Partition function of an Ising spin glass on a random cubic graph

Spins σ = ±1 on sites a to n have H = −ΣJσσ′ over 21 bonds.
J = 1: an, ek, gl
J = −1: ad, ah, bi, bl, ck, dl, ei, fh, hk, jm
J = 2: bg, ej, fn
J = −2: ci, cj, dn, fm, gm
Bound ln Z at kT = 2.

Bounds are rounded outwards (lower ones down, upper ones up), and the gaps between them come from the printed numbers.

As a trial state, keep only the tree an, bg, ci, cj, dl, dn, ej, ek, fh, fm, fn, gm, hk. Correlations multiply along it, with t₁ = tanh(1/2) = 0.4621 and t₂ = tanh(1) = 0.7616, so the other bonds' J⟨σσ⟩ are: ad via n, t₁t₂; ah via nf, t₁²t₂; bi via gmfhkejc, −t₁³t₂⁶; bl via gmfnd, −t₁t₂⁵; ck via je, t₁t₂²; ei via jc, −t₂³; gl via mfnd, t₁t₂⁴; jm via ekhf, t₁³t₂². Gibbs–Bogoliubov adds (t₁t₂ + t₁²t₂ + t₁t₂² − t₂³ + t₁³t₂² + t₁t₂⁴ − t₁t₂⁵ − t₁³t₂⁶)/T to 14 ln 2 + 5 ln cosh(1/2) + 8 ln cosh(1), so ln Z ≥ 13.982. Retuning the tree's correlations gives 14.264, with an moving most, to 0.86.

If a random tree contains each bond with probability ρ, then H is the mean of tree models with couplings J/ρ, and convexity bounds ln Z from above. With the two trees
ah, an, bg, ci, cj, ck, dn, ei, fn, gl, gm, hk, jm
ad, bi, bl, ci, cj, dl, dn, ej, ek, fh, fm, fn, gm
equally likely, ln Z ≤ 14 ln 2 + (23/2) ln cosh(1) + (3/2) ln cosh(2) ≤ 16.681. Weighting all spanning trees by Π|J| makes ρ = |J| times the effective resistance: it runs from about 0.47 on an to about 0.77 on fm. The unrounded values give 16.685.

Any n sites can hold Σρ ≤ n − 1, and within that limit the best ρ evens out |J|/ρ. Taking the densest part each time, and then contracting it, gives the bonds among c, e, i, j, with Σ|J| = 7 for three tree bonds; then the rest, with Σ|J| = 22 for ten tree bonds. So ln Z ≤ 14 ln 2 + 3 ln cosh(7/6) + 10 ln cosh(11/10) ≤ 16.522, whatever the signs.

Splitting Z by the relative signs of some spins merges them into one, which feels the sum of their fields. Each line bounds one branch's ln Z with its own best ρ, after any constant ΣJσσ′/T among the merged spins.
c = e: field −3i; 13 ln 2 + ln cosh(3/2) + 6 ln cosh(13/12) + 2 ln cosh(1) + 3 ln cosh(1/2) ≤ 14.087
c = −e: field −i − 4j − 2k; 13 ln 2 + ln cosh(2) + 6 ln cosh(13/12) + 5 ln cosh(1) ≤ 15.497
c = e = j: field −3i − m; 12 ln 2 + ln cosh(3/2) + 6 ln cosh(13/12) + 3 ln cosh(1) + ln cosh(1/2) ≤ 13.587
c = e = −j: field −3i + m; 12 ln 2 + ln cosh(3/2) + 6 ln cosh(13/12) + 3 ln cosh(1) + ln cosh(1/2) ≤ 13.587
c = −e = j: field −i − 2k − m; −2 + 12 ln 2 + 6 ln cosh(13/12) + 5 ln cosh(1) ≤ 11.479
c = −e = −j: field −i − 2k + m; 2 + 12 ln 2 + 6 ln cosh(13/12) + 5 ln cosh(1) ≤ 15.479
The table sums Z over these branches and those of further splits, giving each its own retuned tree for the lower bound. The spins are picked greedily for the upper bound, in an untimed search. Gaps are relative to ln Z − 14 ln 2, which by enumeration is 4.983.
spins merged | ln Z ≥ | ln Z ≤ | gap | time
ce | 14.380 | 15.716 | 27% | 0.07 s
cej | 14.423 | 15.757 | 27% | 0.2 s
cejf | 14.372 | 15.816 | 29% | 0.3 s
cejfk | 14.499 | 15.664 | 23% | 0.6 s
cejfkd | 14.528 | 15.626 | 22% | 1 s
cejfkdg | 14.596 | 15.492 | 18% | 2 s
cejfkdgb | 14.674 | 14.760 | 1.7% | 2 s

Of two rings of 3 bonds, bgl is frustrated; of four rings of 4 bonds, ciej and ciek are frustrated. Enumeration gives the levels −23 (×6), −21 (×10), −19 (×22), −17 (×74), … and ln Z = 14.687. Bethe's choice ρ = 1 gives 14.736. At other temperatures, without branching, ln Z is bounded as follows.
T | tree ≥ | exact | reweighted ≤
8 | 9.99 | 10.05 | 10.21
4 | 10.86 | 11.06 | 11.63
1 | 24.69 | 25.08 | 29.85
1/2 | 47.42 | 47.82 | 58.70